Handy–Bessis bounds for a linear rotor in the potential −30 cos²θ − 6 cos³θ + 12 cos⁶θ, with M = 1

A linear rigid rotor at an angle θ to a field has H = J² + V, with V = −30 cos²θ − 6 cos³θ + 12 cos⁶θ, in units of its rotational constant. Its angular momentum about the field is M = 1, and J is not truncated. Bound the lowest level of this sector, E₀.

Bounds, including derived ones, are rounded outwards (lower ones down, upper ones up). Widths and widening factors come from the printed numbers.

Let z = cos θ, with a prime for d/dz. The lowest state has no node, so μₜ = ∫zᵗ Gψ dz, with G = (1 − z²)^(1/2), are the moments of a positive measure. For a test function Gh, (H − E)Gh = GR with
  R = (z² − 1)h″ + 4zh′ + (12z⁶ − 6z³ − 30z² + 2 − E)h.
At E = E₀, ∫GRψ dz = 0. Taking h = zᵗ gives
  12μₜ₊₆ − 6μₜ₊₃ − 30μₜ₊₂ + [(t + 1)(t + 2) − E]μₜ − t(t − 1)μₜ₋₂ = 0
With μ₀ = 1, in terms of E, μ₁, μ₂, μ₃, μ₄ and μ₅,
  μ₆ = (−2 + E + 30μ₂ + 6μ₃)/12
  μ₇ = (−6μ₁ + Eμ₁ + 30μ₃ + 6μ₄)/12
  μ₈ = (2 − 12μ₂ + Eμ₂ + 30μ₄ + 6μ₅)/12
  μ₉ = (−2 + E + 12μ₁ + 30μ₂ − 34μ₃ + 2Eμ₃ + 60μ₅)/24

Their Hankel matrix must be positive, also when weighted by 1 − z². For instance,
  μ₄μ₆ − μ₅² = (−2μ₄ + Eμ₄ + 30μ₂μ₄ + 6μ₃μ₄ − 12μ₅²)/12 ≥ 0
Where that fails, some h has R > 0, which the integral above forbids at E₀. At E = −10.3,
  h = z⁴ + 0.4z² + 0.11
  h′ = 4z³ + 0.8z
  h″ = 12z² + 0.8
  R = 12z¹⁰ + 4.8z⁸ − 6z⁷ − 28.68z⁶ − 2.4z⁵ + 28.3z⁴ − 0.66z³ − 6.38z² + 0.553
R is positive for −1 < z < 1, with minimum 0.063 at z ≈ 0.423. As h > 0 too, the local energy E + R/h exceeds E, and E₀ > −10.3 (Barta).
At E = −9.74,
  h = −z⁸ + 2z⁶ + z⁵ + z⁴ + 1.4z³ + 1.2z² + 0.39z + 0.22
  h′ = −8z⁷ + 12z⁵ + 5z⁴ + 4z³ + 4.2z² + 2.4z + 0.39
  h″ = −56z⁶ + 60z⁴ + 20z³ + 12z² + 8.4z + 2.4
  R = −12z¹⁴ + 24z¹² + 18z¹¹ + 42z¹⁰ + 4.8z⁹ − 151.34z⁸ − 31.32z⁷ + 151.72z⁶ + 2.54z⁵ − 58.6z⁴ + 8.616z³ + 7.488z² − 2.2614z + 0.1828
R is positive for −1 < z < 1, with minimum 0.010 at z ≈ 0.839. Also h > 0, so E₀ > −9.74.
At E = −8.3,
  h = −z⁴ − z³ + 0.7z² − 0.8z + 0.19
  h′ = −4z³ − 3z² + 1.4z − 0.8
  h″ = −12z² − 6z + 1.4
  R = −12z¹⁰ − 12z⁹ + 8.4z⁸ − 3.6z⁷ + 38.28z⁶ + 25.8z⁵ − 54.5z⁴ − 5.44z³ + 20.51z² − 5.44z + 0.557
R is positive for −1 < z < 1, with minimum 0.023 at z ≈ 0.662. Here h changes sign at z ≈ 0.270. Kept only where h < 0, so that hR < 0, the test function is a trial state of energy below E, so E₀ < −8.3.
At E = −9.52,
  h = z⁸ − 1.7z⁶ − 0.9z⁵ − 0.5z⁴ − 1.2z³ − 0.7z² − 0.45z − 0.1
  h′ = 8z⁷ − 10.2z⁵ − 4.5z⁴ − 2z³ − 3.6z² − 1.4z − 0.45
  h″ = 56z⁶ − 51z⁴ − 18z³ − 6z² − 7.2z − 1.4
  R = 12z¹⁴ − 20.4z¹² − 16.8z¹¹ − 36z¹⁰ − 4.2z⁹ + 147.52z⁸ + 24.6z⁷ − 146.384z⁶ − 6.168z⁵ + 54.94z⁴ − 3.324z³ − 6.064z² + 0.216z + 0.248
R is positive for −1 < z < 1, with minimum 0.0079 at z ≈ 0.337. Here h changes sign at z ≈ −0.296, so E₀ < −9.52.
The table has the best bounds found as more moments are used, each with an exactly checked h. Diagonalization guides the search for E. The interval's width is relative to the first excitation energy in this sector, E₁ − E₀ ≈ 5.17.

moments up to | matrix size | E₀ | width | seconds
z⁶ | 4 | [−22.1, 2.1] | 4.7 | 0.03
z⁸ | 5 | [−13.1, −3.5] | 1.9 | 0.03
z¹⁰ | 6 | [−10.08, −8.7] | 0.27 | 0.04
z¹² | 7 | [−9.86, −9.18] | 0.13 | 0.04
z¹⁴ | 8 | [−9.72, −9.56] | 0.031 | 0.05
z¹⁶ | 9 | [−9.6492, −9.6427] | 0.0013 | 0.06
z²⁰ | 11 | [−9.64576, −9.64544] | 6.2×10⁻⁵ | 0.09
z²⁴ | 13 | [−9.6455953, −9.6455926] | 5.2×10⁻⁷ | 0.1
z²⁸ | 15 | [−9.64559409, −9.64559407] | 3.9×10⁻⁹ | 0.2

With moments up to z¹⁴: leaving out the matrix weighted by 1 − z² widens the interval to [−9.81, −9.51], by a factor of 1.9.

Perturbation theory about the free rotor multiplies its lowest state by 1 + h₁ + h₂ + …, with
  h₁ = (63z + 342z² + 42z³ − 30z⁴ − 28z⁶)/126
Its partial sums, of the terms as rounded, compare with the best bounds on E₀ as follows.

order | energy term | sum | (sum − nearer bound)/(E₁ − E₀)
0 and 1 | −24/7 ≈ −3.429 | −3.429 | 1.2
2 | ≈ −3.125 | −6.554 | 0.60
3 | ≈ −2.671 | −9.225 | 0.081
4 | ≈ −2.678 | −11.903 | −0.44
5 | ≈ −2.821 | −14.724 | −0.98
6 | ≈ −2.336 | −17.060 | −1.4

Let E* be the lowest level for M = 2. With test functions (1 − z²) h,
  R = (z² − 1)h″ + 6zh′ + (12z⁶ − 6z³ − 30z² + 6 − E)h
  12μₜ₊₆ − 6μₜ₊₃ − 30μₜ₊₂ + [(t + 2)(t + 3) − E]μₜ − t(t − 1)μₜ₋₂ = 0
  μ₆ = (−6 + E + 30μ₂ + 6μ₃)/12
  μ₇ = (−12μ₁ + Eμ₁ + 30μ₃ + 6μ₄)/12
  μ₈ = (2 − 20μ₂ + Eμ₂ + 30μ₄ + 6μ₅)/12
At E = −1.25,
  h = z⁶ + 10z⁵ + 15z⁴ + 9.6z³ + 12z² + 4.62z + 3.48
  h′ = 6z⁵ + 50z⁴ + 60z³ + 28.8z² + 24z + 4.62
  h″ = 30z⁴ + 200z³ + 180z² + 57.6z + 24
  R = 12z¹² + 120z¹¹ + 180z¹⁰ + 109.2z⁹ + 54z⁸ − 334.56z⁷ − 392.59z⁶ + 212.5z⁵ + 231.03z⁴ − 59.48z³ − 29.4z² + 3.615z + 1.23
R is positive for −1 < z < 1, with minimum 0.014 at z ≈ 0.343. Also h > 0, so E* > −1.25.
At E = 1,
  h = −z⁴ − 3z³ − 2z² − z − 0.4
  h′ = −4z³ − 9z² − 4z − 1
  h″ = −12z² − 18z − 4
  R = −12z¹⁰ − 36z⁹ − 24z⁸ − 6z⁷ + 43.2z⁶ + 102z⁵ + 25z⁴ − 54.6z³ − 14z² + 7z + 2
R is positive for −1 < z < 1, with minimum 0.081 at z ≈ −0.327. Here h changes sign at z ≈ −0.602, so E* < 1.
Moments up to z²⁸ put E* in [−1.09103073, −1.09103072], and E* − E₀ in [8.55456334, 8.55456337].